Counting the levels of a Coulomb, logarithmic and linear potential for bottom–charm mesons

In the continuum in three dimensions, H = −0.4∇² + V(r), in GeV and GeV⁻¹, for a reduced mass of 1.25, with V(r) = −0.25/r + 0.4 ln r + 0.1r. For E = 2.2, 1.9 and 1.5, limit the number N(ℓ) of levels below E with angular momentum ℓ, and the total Σ(2ℓ + 1)N(ℓ).

Limits and their constants are rounded outwards to the digits shown (lower ones down, upper ones up), before being turned into whole counts. The tables' limits and the percentages come from the printed numbers.

In t = ln r, N(ℓ) counts the levels of −d²/dt² − q below −λ², where λ = ℓ + ½ and q = r²(E − V)/0.4. At E = 2.2, q = 0.625r + 5.5r² − 0.25r³ − r² ln r, which peaks at r ≈ 7.9 and vanishes at 12.2. As q ≤ 95.95 ≤ 10.5², only ℓ ≤ 9 can count (Hardy). Each nodal interval needs its own share of ∫q₊^p dt, where q₊ = max(q, 0) (Bargmann for p = 1, otherwise Glaser–Martin–Grosse–Thirring):
∫q₊ dt ≈ 116.67, times 1/2, gives N ≤ 58.34/λ
∫q₊² dt ≈ 7511.5, times 3/16, gives N ≤ 1409/λ³
∫q₊⁴ dt ≈ 4.7619×10⁷, times 945/8192, gives N ≤ 5494000/λ⁷
∫√q₊ dt ≈ 18.751, times 2/π, gives N ≤ 11.94, as V is monotonic (Calogero–Cohn)
Solvable wells in t, with y ∝ r^b, give both limits. Morse's c + A(2y − y²) has ⌈(√A − √(λ² − c))/|b| − ½⌉ levels. A negative count means none. Interval arithmetic proves:
(a) Aimed at ℓ = 6, y = (r/7.5)^(3/2) allows q ≥ −18.14 + 110(2y − y²), so N ≥ ⌈6.492 − 2√(λ² + 18.14)/3⌉.
(b) Aimed at ℓ = 0, y = (r/7.9)² allows q ≥ 95(2y − y²), so N ≥ ⌈4.373 − λ/2⌉.
(c) Aimed at ℓ = 0, y = (r/7.9)^(3/2) allows q ≤ 0.01 + 98(2y − y²), so N ≤ ⌈6.100 − 2√(λ² − 0.01)/3⌉.
The table has the three integral limits that depend on λ, which are to be rounded down, and the lettered ones, which are to be rounded up. Then come the range that all the limits prove, Calogero and Cohn's included, and the true N from a validated node count.
ℓ | p=1 | p=2 | p=4 | (a) | (b) | (c) | proved | N
0 | 116.7 | 11300 | 704000000 | 3.63 | 4.12 | 5.78 | 5–6 | 6
1 | 38.9 | 418 | 322000 | 3.48 | 3.62 | 5.11 | 4–6 | 5
2 | 23.4 | 90.2 | 9010 | 3.19 | 3.12 | 4.44 | 4–5 | 4
3 | 16.7 | 32.9 | 854 | 2.81 | 2.62 | 3.77 | 3–4 | 4
4 | 12.97 | 15.5 | 148 | 2.36 | 2.12 | 3.11 | 3–4 | 3
5 | 10.7 | 8.47 | 36.1 | 1.85 | 1.62 | 2.44 | 2–3 | 3
6 | 8.98 | 5.14 | 11.3 | 1.31 | 1.12 | 1.77 | 2 | 2
7 | 7.78 | 3.34 | 4.12 | 0.74 | 0.62 | 1.11 | 1–2 | 1
8 | 6.87 | 2.30 | 1.72 | 0.15 | 0.12 | 0.44 | 1 | 1
9 | 6.15 | 1.65 | 0.79 | −0.45 | −0.38 | −0.23 | 0 | 0
The total, 187, is bracketed by 5 + 12 + 20 + 21 + 27 + 22 + 26 + 15 + 17 = 165 and 6 + 18 + 25 + 28 + 36 + 33 + 26 + 30 + 17 = 219. For ℓ ≤ 9, Bargmann alone allows 1100, and all the integrals 490. Numerically, as λ rises from ½, N drops at λ ≈ 0.686, 2.372, 4.050, 5.710, 7.354 and 8.985. These have Σλ ≈ 29.157 and Σλ³ ≈ 1389.3, which are 50% and 99% of their Lieb–Thirring limits, 58.34 and 1409.

At E = 1.9, q = −0.125r(−5 − 38r + 2r²) − r² ln r, which peaks at r ≈ 6.5 and vanishes at 10.0. As q ≤ 57.02 ≤ 8.5², only ℓ ≤ 7 can count. The integrals are about 70.289, 2685.8, 6009800 and 14.713, so N ≤ 35.15/λ, 503.6/λ³, 693300/λ⁷ and 9.37.
(a) Aimed at ℓ = 5, y = (r/6.5)^(3/2) allows q ≥ −14.01 + 71(2y − y²), so N ≥ ⌈5.117 − 2√(λ² + 14.01)/3⌉.
(b) Aimed at ℓ = 0, y = (r/5.8)^(3/2) allows q ≥ −2.75 + 50(2y − y²), so N ≥ ⌈4.214 − 2√(λ² + 2.75)/3⌉.
(c) Aimed at ℓ = 0, y = (r/6.5)^(3/2) allows q ≤ 0.03 + 57(2y − y²), so N ≤ ⌈4.534 − 2√(λ² − 0.03)/3⌉.
ℓ | p=1 | p=2 | p=4 | (a) | (b) | (c) | proved | N
0 | 70.3 | 4030 | 88800000 | 2.59 | 3.05 | 4.23 | 4–5 | 4
1 | 23.5 | 150 | 40600 | 2.42 | 2.72 | 3.55 | 3–4 | 4
2 | 14.1 | 32.3 | 1140 | 2.11 | 2.21 | 2.88 | 3 | 3
3 | 10.1 | 11.8 | 108 | 1.70 | 1.63 | 2.21 | 2–3 | 3
4 | 7.82 | 5.53 | 18.6 | 1.21 | 1.01 | 1.54 | 2 | 2
5 | 6.40 | 3.03 | 4.56 | 0.68 | 0.38 | 0.87 | 1 | 1
6 | 5.41 | 1.84 | 1.42 | 0.11 | −0.26 | 0.21 | 1 | 1
7 | 4.69 | 1.20 | 0.52 | −0.48 | −0.91 | −0.46 | 0 | 0
The total, 94, is bracketed by 4 + 9 + 15 + 14 + 18 + 11 + 13 = 84 and 5 + 12 + 15 + 21 + 18 + 11 + 13 = 95.

At E = 1.5, q = −0.125r(−5 − 30r + 2r²) − r² ln r, which peaks at r ≈ 4.7 and vanishes at 7.36. As q ≤ 25.64 ≤ 5.5², only ℓ ≤ 4 can count. The integrals are about 32.424, 555.71, 251170 and 10.191, so N ≤ 16.22/λ, 104.2/λ³, 28980/λ⁷ and 6.49.
(a) Aimed at ℓ = 3, y = (r/4.7)^(3/2) allows q ≥ −3.38 + 29(2y − y²), so N ≥ ⌈3.090 − 2√(λ² + 3.38)/3⌉.
(b) Aimed at ℓ = 0, y = (r/4.5)^(3/2) allows q ≥ −1.15 + 25(2y − y²), so N ≥ ⌈17/6 − 2√(λ² + 1.15)/3⌉.
(c) Aimed at ℓ = 3, y = (r/4.7)^(3/2) allows q ≤ 0.64 + 25(2y − y²), so N ≤ ⌈17/6 − 2√(λ² − 0.64)/3⌉ for λ² > 0.64.
(d) Aimed at ℓ = 0, y = (r/5)^(3/2) allows q ≤ 0.01 + 27(2y − y²), so N ≤ ⌈2.965 − 2√(λ² − 0.01)/3⌉.
ℓ | p=1 | p=2 | p=4 | (a) | (b) | (c) | (d) | proved | N
0 | 32.5 | 834 | 3710000 | 1.81 | 2.04 | none | 2.64 | 3 | 3
1 | 10.9 | 30.9 | 1700 | 1.50 | 1.60 | 1.99 | 1.97 | 2 | 2
2 | 6.49 | 6.67 | 47.5 | 1.02 | 1.01 | 1.26 | 1.30 | 2 | 2
3 | 4.64 | 2.44 | 4.51 | 0.45 | 0.39 | 0.57 | 0.64 | 1 | 1
4 | 3.61 | 1.15 | 0.78 | −0.16 | −0.26 | −0.11 | −0.03 | 0 | 0
The total is exactly 3 + 6 + 10 + 7 = 26.